Weighted Anderson clusters for the spin-(1, ½) Heisenberg two-leg ladder

Each cell n ∈ ℤ has spins aₙ and bₙ of lengths 1 and ½ (ħ = 1), and

H = Σₙ [−aₙ·aₙ₊₁ − bₙ·bₙ₊₁ + 0.75 aₙ·bₙ].

Bound the ground-state energy per cell, e, by sharing each coupling among its copies in a finite cluster, equally and then optimally.

Gaps and percentage ranges come from the printed, rounded bounds, and the ranges are rounded outwards (lower ends down, upper ends up).

If the translates of K add up to H, then e is at least K's lowest level. All bounds are verified and rounded outwards. On the consecutive sites a₁, b₁, a₂, b₂ (written a₁…b₂), equal shares give

K = −a₁·a₂ − b₁·b₂ + (3/8) (a₁·b₁ + a₂·b₂).

For total spin 1, with a₁ + b₁ and a₁ + b₁ + a₂ of lengths (½, ½), (3/2, ½), (½, 3/2) or (3/2, 3/2), the matrix is [[19/18, 2√2/9, √2/72, −√10/9], [2√2/9, 119/72, 1/9, 17√5/72], [√2/72, 1/9, −215/144, 4√5/9], [−√10/9, 17√5/72, 4√5/9, 149/144]]. The sectors of K begin at (25 − √433)/16 ≈ 0.262 for total spin 0 (2 multiplets), −1.8453 for 1 (4), −1.4375 for 2 (3) and −0.875 for 3 (1). The lowest is a root of 128λ³ − 216λ² − 447λ + 715. So e ≥ −1.846.

On a₁…a₃, equal shares give

K = −(1/2) (a₁·a₂ + a₂·a₃) − b₁·b₂ + (3/8) (a₁·b₁ + a₂·b₂).

The sectors of K begin at −0.727 for total spin 0 (4 multiplets), −1.267 for 1 (9), −1.8131 for 2 (8), −1.404 for 3 (4) and −0.875 for 4 (1). So e ≥ −1.814.

The lowest multiplet has ⟨a₁·b₁⟩ = −0.85 and ⟨a₂·b₂⟩ = −0.78. To first order, moving part of a positive coupling to a copy with a higher mean raises the level. Optimizing and rounding gives

K = −0.5 a₁·a₂ − 0.5 a₂·a₃ − b₁·b₂ + 0.25 a₁·b₁ + 0.5 a₂·b₂.

The sectors of K begin at −0.794 for total spin 0, −1.293 for 1, −1.8094 for 2, −1.424 for 3 and −0.875 for 4. So e ≥ −1.810.

Matrix-product states of bond dimension χ give e ≤ −1.730 (χ = 2), −1.759 (χ = 4) and −1.762 (χ = 8 to 48). For 9 of the 15 clusters tried, picked by their results, the table has the lower bound with equal shares, that level's total spin, and the bound with optimized shares. A gap is the distance to −1.762 as a fraction of |e| ≈ 1.762.

cluster | spins | states | equal shares | total spin | gap | optimized | gap | time
a₁…b₂ | 4 | 36 | −1.846 | 1 | 4.8% | −1.846 | 4.8% | 0.01 s
a₁…a₃ | 5 | 108 | −1.814 | 2 | 3.0% | −1.810 | 2.7% | 0.01 s
a₁…b₃ | 6 | 216 | −1.810 | 3/2 | 2.7% | −1.804 | 2.4% | 0.03 s
a₁…a₄ | 7 | 648 | −1.796 | 5/2 | 1.9% | −1.790 | 1.6% | 0.1 s
a₁…b₄ | 8 | 1296 | −1.796 | 2 | 1.9% | −1.786 | 1.4% | 0.2 s
b₁…b₅ | 9 | 2592 | −1.797 | 3/2 | 2.0% | −1.786 | 1.4% | 0.8 s
a₁…a₅ | 9 | 3888 | −1.788 | 3 | 1.5% | −1.780 | 1.0% | 0.4 s
a₁…b₅ | 10 | 7776 | −1.788 | 5/2 | 1.5% | −1.778 | 0.91% | 1 s
b₁…b₆ | 11 | 15552 | −1.789 | 2 | 1.5% | −1.778 | 0.91% | 7 s

So −1.778 ≤ e ≤ −1.762. The lower bound comes from the row a₁…b₅, whose shares are listed below. The cluster b₁…b₅, which cuts a₁·a₂, b₀·b₁, a₁·b₁ on the left and a₅·a₆, b₅·b₆ on the right, leaves an optimized gap of 0.024, which is 1.3 times the 0.018 of a₁…a₅, which cuts a₀·a₁, b₀·b₁ on the left and a₅·a₆, b₄·b₅, a₅·b₅ on the right. On a₁…b₄ optimizing gains 0.010. With the rest kept equal, reweighting aₙ·aₙ₊₁ and bₙ·bₙ₊₁ alone recovers under 0.1% of the unrounded gain; aₙ·bₙ alone, 80% (separate gains need not add up).

On a₁…b₅, the rounded shares below, listed from left to right, prove e ≥ −1.778. At the optimum, some state of the lowest level gives all copies of a term one mean. The means are uncertified.

term | copies' means at equal shares | new shares | common mean at the optimum | trial state
aₙ·aₙ₊₁ | 0.96, 0.96, 0.96, 0.96 | −0.23, −0.27, −0.27, −0.23 | 0.960 | 0.953
bₙ·bₙ₊₁ | 0.23, 0.23, 0.23, 0.23 | −0.02, −0.47, −0.48, −0.03 | 0.232 | 0.227
aₙ·bₙ | −0.85, −0.76, −0.75, −0.76, −0.85 | 0.05, 0.2, 0.25, 0.2, 0.05 | −0.782 | −0.776

The classical energy is −1.625, so fluctuations deepen it by 8.4 to 9.5%. Linear spin-wave theory gives −1.7402, above [−1.778, −1.762].

With coupling J on aₙ·bₙ, the cluster a₁…a₃ has these rounded best shares. The upper bounds use χ ≤ 16.

J | equal-share bound | shares of aₙ·aₙ₊₁ | aₙ·bₙ | e ≥ | e ≤
0.375 | −1.518 | −0.4, −0.6 | 0.12, 0.255 | −1.517 | −1.485
1.125 | −2.127 | −0.4, −0.6 | 0.4, 0.725 | −2.122 | −2.064
1.5 | −2.454 | −0.5, −0.5 | 0.5, 1 | −2.448 | −2.382
2.25 | −3.134 | −0.5, −0.5 | 0.75, 1.5 | −3.127 | −3.051